Two-electron density-matrix bounds for HOCl⁺ with Cl–O at 1.9 Å, (9e, 7o)

The model geometry is Cs, with these bond lengths in Å: Cl–O 1.58; O–H 1.00. Angle: H–O–Cl 110°. From there Cl–O is set to 1.9 Å, the pieces moving rigidly. H is the Coulomb Hamiltonian of 9 electrons in the 7 natural orbitals of a ²A″ CASSCF/def2-SVP solution, with 8 inner orbitals (7 a′, 1 a″) kept full. This finite model is defined by its integrals in double precision, and its lower bounds say nothing about the continuum.

Orbitals (Cs labels; main atomic weights):
1 (a′): mainly s; O 2s 75%, Cl 3s 10%
2 (a′): σ(O–H); O 2p 69%, H 1s 24%
3 (a″): π(Cl–O); Cl 3p 62%, O 2p 38%
4 (a′): σ(Cl–O); O 2p 59%, Cl 3p 39%
5 (a″): π*(Cl–O); O 2p 62%, Cl 3p 38%
6 (a′): σ*(Cl–O); Cl 3p 57%, O 2p 36%
7 (a′): σ*(O–H); H 1s 62%, O 2p 18%, non-valence 13%

The determinant Φ with occupations |2222100⟩ and unpaired spins up lies at −534.1980 hartree. E is H's lowest doublet eigenvalue, in millihartree (mEh) from there, and −E will be called the correlation energy. How closely does each positivity condition bound E, and what does it forbid?

Energy bounds are rounded outwards (lower ones down, upper ones up). The gaps and percentages that follow come from the printed numbers, and are rounded down where marked ≥.

⟨H⟩ is linear in the one- and two-electron density matrices (the moments), so its minimum under conditions that every state obeys is a lower bound, here certified in interval arithmetic. The minimizing moments are called the optimum. With annihilators a, occupations n = a†a and their total N, ⟨B†B⟩ ≥ 0 for any linear combination B of monomials aa (D), a†a† (Q) or a†a (G). For aaa (T1) or a†aa (T2), the three-electron terms cancel in ⟨B†B + BB†⟩ ≥ 0. With S_z = S = 1/2, the sum rules are ⟨X(N↑ − 5)⟩ = ⟨X(N↓ − 4)⟩ = ⟨XS₊⟩ = 0 for X = 1 or a†a. They fix 10 ↑↑, 20 ↑↓ and 6 ↓↓ electron pairs, and 1, 6 and 3 hole pairs. The 923 distinct moments fill blocks of these sizes.
operators | A′ | A″
D, Q, ΔS_z = 0 | 29 | 20
D, Q, ΔS_z = ±1 | 11 | 10
G, ΔS_z = 0 | 58 | 40
G, ΔS_z = ±1 | 29 | 20
T1, ΔS_z = ±1/2 | 75 | 72
T1, ΔS_z = ±3/2 | 15 | 20
T2, ΔS_z = ±1/2 | 260 | 230
T2, ΔS_z = ±3/2 | 75 | 72

H couples Φ by V = 224 mEh to a function with occupations |2211210⟩ that lies Δ = 650 above it, so those two alone reach about Δ/2 − √(V² + Δ²/4) = −70. Full CI (240 ²A″ functions) gives a state Ψ with the leading weights |2222100⟩ 0.896, |2211210⟩ 0.057, |2220120⟩ 0.025, |2022102⟩ 0.0078, |2121111⟩ 0.0036, |2112201⟩ 0.0017 and occupations 1.996, 1.975, 1.936, 1.883, 1.061, 0.123, 0.026. Ψ proves E ≤ −130.262 and is numerically exact, so a lower bound's gap to that is its own slack. Among cheaper upper bounds, CISD (73 functions) gives −123.3, CISDT (170 functions) gives −124.6 and CISDTQ (231 functions) gives −130.232, with excitations counted by orbital occupations.

In the ladder, Pauli caps each spin orbital at one electron. An eigenvalue is the least value of a condition's mean square over B with coefficients of norm 1, and the last column has those below −10⁻⁵ of the next two conditions, at each optimum.
conditions | E ≥ | gap | gap over −E | seconds | eigenvalues
D | −6188 | 6057.738 | 4650% | 0.4 | Q −3.4, G −16
D+Pauli | −4658 | 4527.738 | 3476% | 0.3 | Q −1.0, G −6.0
DQ | −526 | 395.738 | 304% | 0.4 | G −0.79, T1 −0.34
DG | −166.5 | 36.238 | 28% | 0.6 | Q −0.12, T1 −0.11
DQG | −142.43 | 12.168 | 9.3% | 0.7 | T1 −0.013, T2 −0.015
DQG+T1 | −137.33 | 7.068 | 5.4% | 1.1 | T2 −0.0066
DQG+T2 | −131.119 | 0.857 | 0.66% | 6.5 | T1 −0.00015
DQG+T1+T2 | −131.115 | 0.853 | 0.65% | 7.0 | –

D alone lets orbital 4 [σ(Cl–O)] hold 2.92 electrons, and Pauli closes 25% of the D gap.

The D+Pauli optimum violates Q, for example on orbitals 2 [σ(O–H)] and 4 [σ(Cl–O)]. For B = a†₂↑a†₄↑, B†B = (1−n₂↑)(1−n₄↑) = 1 − n₂↑ − n₄↑ + n₂↑n₄↑ has the mean 0.002 in Ψ, but −0.626 in that optimum. In all, Q closes 91% of the D+Pauli gap. Imposing this inequality alone gives E ≥ −4650, or 0.2% of the gain from Q. All of Q on these 2 orbitals gives E ≥ −4496, or 3.9% of that gain.

The DQ optimum violates G, for example on orbitals 6 [σ*(Cl–O)] and 7 [σ*(O–H)]. For B = a†₆↓a₇↑, B†B = (1−n₆↓)n₇↑ = n₇↑ − n₆↓n₇↑ has the mean 0.011 in Ψ, but −0.100 in that optimum. In all, G closes 97% of the DQ gap. Imposing this inequality alone gives E ≥ −524, or 0.5% of the gain from G. All of G on these 2 orbitals gives E ≥ −521, or 1.3% of that gain.

The DG optimum violates Q, for example on orbitals 3 [π(Cl–O)] and 5 [π*(Cl–O)]. For B = a†₃↓a†₅↑, B†B = (1−n₃↓)(1−n₅↑) = 1 − n₃↓ − n₅↑ + n₃↓n₅↑ has the rounded mean 0.000 in Ψ, but −0.042 in that optimum. In all, Q closes 66% of the DG gap. Imposing this inequality alone gives E ≥ −164.8, or 7.1% of the gain from Q. All of Q on these 2 orbitals gives E ≥ −159.6, or 29% of that gain.

The DQG optimum violates T1, for example on orbitals 3 [π(Cl–O)], 4 [σ(Cl–O)] and 6 [σ*(Cl–O)]. Take B₁ = a₄↓a₄↑a₃↓ and B₂ = a₆↓a₆↑a₃↓ (braces are anticommutators).
rounded mean of | Ψ | DQG
{B₁†, B₁} = n₃↓n₄↑n₄↓ + (1−n₃↓)(1−n₄↑)(1−n₄↓) = 1 − n₃↓ − n₄↑ − n₄↓ + n₃↓n₄↑ + n₃↓n₄↓ + n₄↑n₄↓ | 0.908 | 0.891
{B₂†, B₂} = n₃↓n₆↑n₆↓ + (1−n₃↓)(1−n₆↑)(1−n₆↓) | 0.028 | 0.030
{B₁†, B₂} = [n₃↓ + (1−n₃↓)]a†₄↑a†₄↓a₆↓a₆↑ = a†₄↑a†₄↓a₆↓a₆↑ | −0.154 | −0.175
In the last column the cross term's size exceeds the Cauchy–Schwarz limit √(0.891×0.030) = 0.163. For B = B₁ + 5B₂, ⟨B†B + BB†⟩ = 0.891 + 25×0.030 − 10×0.175 = −0.109, against 0.068 in Ψ. In all, T1 closes 42% of the DQG gap. Imposing this 2×2 block alone gives E ≥ −142.34, or 1.8% of the gain from T1. All of T1 on these 3 orbitals gives E ≥ −142.26, or 3.3% of that gain.

The DQG optimum violates T2, for example on orbitals 3 [π(Cl–O)], 4 [σ(Cl–O)], 5 [π*(Cl–O)] and 6 [σ*(Cl–O)]. Take B₁ = a†₄↑a₆↓a₅↓ and B₂ = a†₄↑a₄↓a₃↓.
rounded mean of | Ψ | DQG
{B₁†, B₁} = (1−n₄↑)n₅↓n₆↓ + n₄↑(1−n₅↓)(1−n₆↓) = n₄↑ − n₄↑n₅↓ − n₄↑n₆↓ + n₅↓n₆↓ | 0.906 | 0.888
{B₂†, B₂} = n₃↓(1−n₄↑)n₄↓ + (1−n₃↓)n₄↑(1−n₄↓) | 0.022 | 0.025
{B₁†, B₂} = [(1−n₄↑) + n₄↑]a†₅↓a†₆↓a₄↓a₃↓ = a†₅↓a†₆↓a₄↓a₃↓ | 0.135 | 0.161
In the last column the cross term's size exceeds the Cauchy–Schwarz limit √(0.888×0.025) = 0.149. For B = B₁ − 5B₂, ⟨B†B + BB†⟩ = 0.888 + 25×0.025 − 10×0.161 = −0.097, against 0.106 in Ψ. In all, T2 closes 93% of the DQG gap. Imposing this 2×2 block alone gives E ≥ −142.35, or 0.7% of the gain from T2. All of T2 on these 4 orbitals gives E ≥ −140.17, or 20% of that gain.

T2 closes 88% of the DQG+T1 gap. Its eigenvalue −0.0066 at that optimum belongs to B = 0.45 n₆↓a₄↓ − 0.41 a†₅↓a₆↓a₃↓ + 0.40 a†₆↑a₆↓a₄↑ − 0.29 n₄↑a₄↓ + 0.24 a†₄↑a₆↓a₆↑ + …

The optima's moments, here and above, are uncertified. In this selection, n with no arrow counts both spins, and S is an orbital's spin.
rounded mean of | Ψ | DQG+T1+T2 | DQG+T1 | DQG | DQ
n₁ | 1.996 | 1.996 | 1.993 | 1.994 | 1.973
n₂ | 1.975 | 1.974 | 1.970 | 1.971 | 1.736
n₃ | 1.936 | 1.935 | 1.927 | 1.916 | 1.636
n₄ | 1.883 | 1.882 | 1.878 | 1.854 | 1.679
n₅ | 1.061 | 1.062 | 1.065 | 1.079 | 1.151
n₆ | 0.123 | 0.125 | 0.138 | 0.158 | 0.558
n₇ | 0.026 | 0.027 | 0.030 | 0.029 | 0.267
a†₆↑a†₆↓a₄↓a₄↑ | −0.154 | −0.156 | −0.159 | −0.175 | −0.290
a†₇↑a†₇↓a₂↓a₂↑ | −0.093 | −0.094 | −0.095 | −0.101 | −0.199
a†₆↑a†₆↓a₃↓a₃↑ | −0.034 | −0.033 | −0.038 | −0.035 | 0.017
S₄·S₆ | −0.042 | −0.040 | −0.043 | −0.051 | −0.001
S₃·S₄ | −0.013 | −0.011 | −0.015 | −0.016 | 0.001

So −131.115 ≤ E ≤ −130.262. CISD provably holds at least 123.3/142.43 ≥ 86.5% of the correlation energy by DQG, and 123.3/131.115 ≥ 94.0% by DQG+T1+T2.